Two electrons in an oblate quantum dot

Two electrons in a trap with frequencies 1, 1 and 3 have the relative Hamiltonian H = p² + ¼[x² + y² + 9z²] + λ/r on ℝ³, in oscillator units, with λ = 4. E₁ ≤ E₂ ≤ … are its triplet levels that are odd in z, with angular momentum 0 about that axis.

Bounds, including ρ, are rounded outwards (lower ones down, upper ones up). Gaps come from the printed numbers.

At λ = 0, the levels 3(i + ½) + (j + 1), with i odd and j = 0, 2, …, begin with 5.5 at (1, 0), 7.5 at (1, 2), 9.5 at (1, 4), 11.5 at (1, 6), 11.5 at (3, 0) and 13.5 at (1, 8). The tangent 4/r ≥ 6/2.22 − 2r²/2.22³ takes 0.7312 off each squared trap frequency, leaving modes 2.8756 and 0.5185. So E₁ ≥ 7.534 from 2.7027 + 1.5 × 2.8756 + 1 × 0.5185 and E₂ ≥ 8.571 from 2.7027 + 1.5 × 2.8756 + 3 × 0.5185.

Trial functions are rᵏ Y(l, m = 0) exp(−0.425r²), with θ the angle from the z axis and |l| ≤ k ≤ D. H sends rᵏ to [l(l + 1) − k(k + 1)]rᵏ⁻² + λrᵏ⁻¹ + (1.7k + 2.55)rᵏ + (−0.4725 + 2 cos²θ)rᵏ⁺², and between l = 1, 3 and 5, cos²θ has diagonal 3/5, 23/45, 59/117 and couplings √(12/175) and √(400/6237).

Levels rise with λ, and if Eₙ₊₁ ≥ ρ, a state with mean η < ρ and variance σ² proves Eₙ ≥ η − σ²/(ρ − η). So start from E₆ ≥ 13.5, and raise λ while the Ritz value of E₅ (D = 28) stays under that.
λ | Ritz values just below η | η − σ²/(ρ − η) | from here on
3.5 | 7.67, 9.27, 11.01, 12.83 | 13.4360 − (2.8×10⁻⁶)/(13.5 − 13.4360) | E₅ ≥ 13.435
4 | 7.93, 9.51, 11.22 | 13.0187 − (4.5×10⁻⁵)/(13.435 − 13.0187) | E₄ ≥ 13.018

At λ = 4, take ρ = 13.018. On the lowest three Ritz vectors, each negative eigenvalue μ of H − ρ against (H − ρ)² gives one of Lehmann's lower bounds ρ + 1/μ, from E₃ down. E₁'s gap is relative to its Coulomb shift 2.43.
D | functions | E₃ | E₂ | E₁ | σ² for E₁ | gap | time
4 | 6 | [9.01, 13.90] | [7.13, 11.06] | ≤ 8.284 | 1.6 | – | 8 ms
6 | 12 | [9.85, 12.55] | [7.97, 10.06] | [0.93, 8.03] | 0.68 | 292% | 8 ms
8 | 20 | [10.10, 11.81] | [8.29, 9.69] | [7.68, 7.96] | 0.21 | 12% | 10 ms
12 | 42 | [10.80, 11.30] | [9.461, 9.521] | [7.9326, 7.9348] | 0.0091 | 0.091% | 20 ms
16 | 72 | [11.182, 11.228] | [9.5098, 9.5118] | [7.934235, 7.934276] | 0.00020 | 0.0017% | 30 ms
24 | 156 | [11.223418, 11.223470] | [9.51145321, 9.51145403] | [7.934268465, 7.934268474] | 4.1×10⁻⁸ | 3.7×10⁻⁷% | 0.096 s
For E₁ alone, ρ = 8.571 would have served too. E₁'s trial state has weights 0.5959, 0.3169, 0.0732, 0.0121, 0.0017, 0.0002 in l = 1, 3, 5, 7, 9, 11, and under 0.0001 in each other l.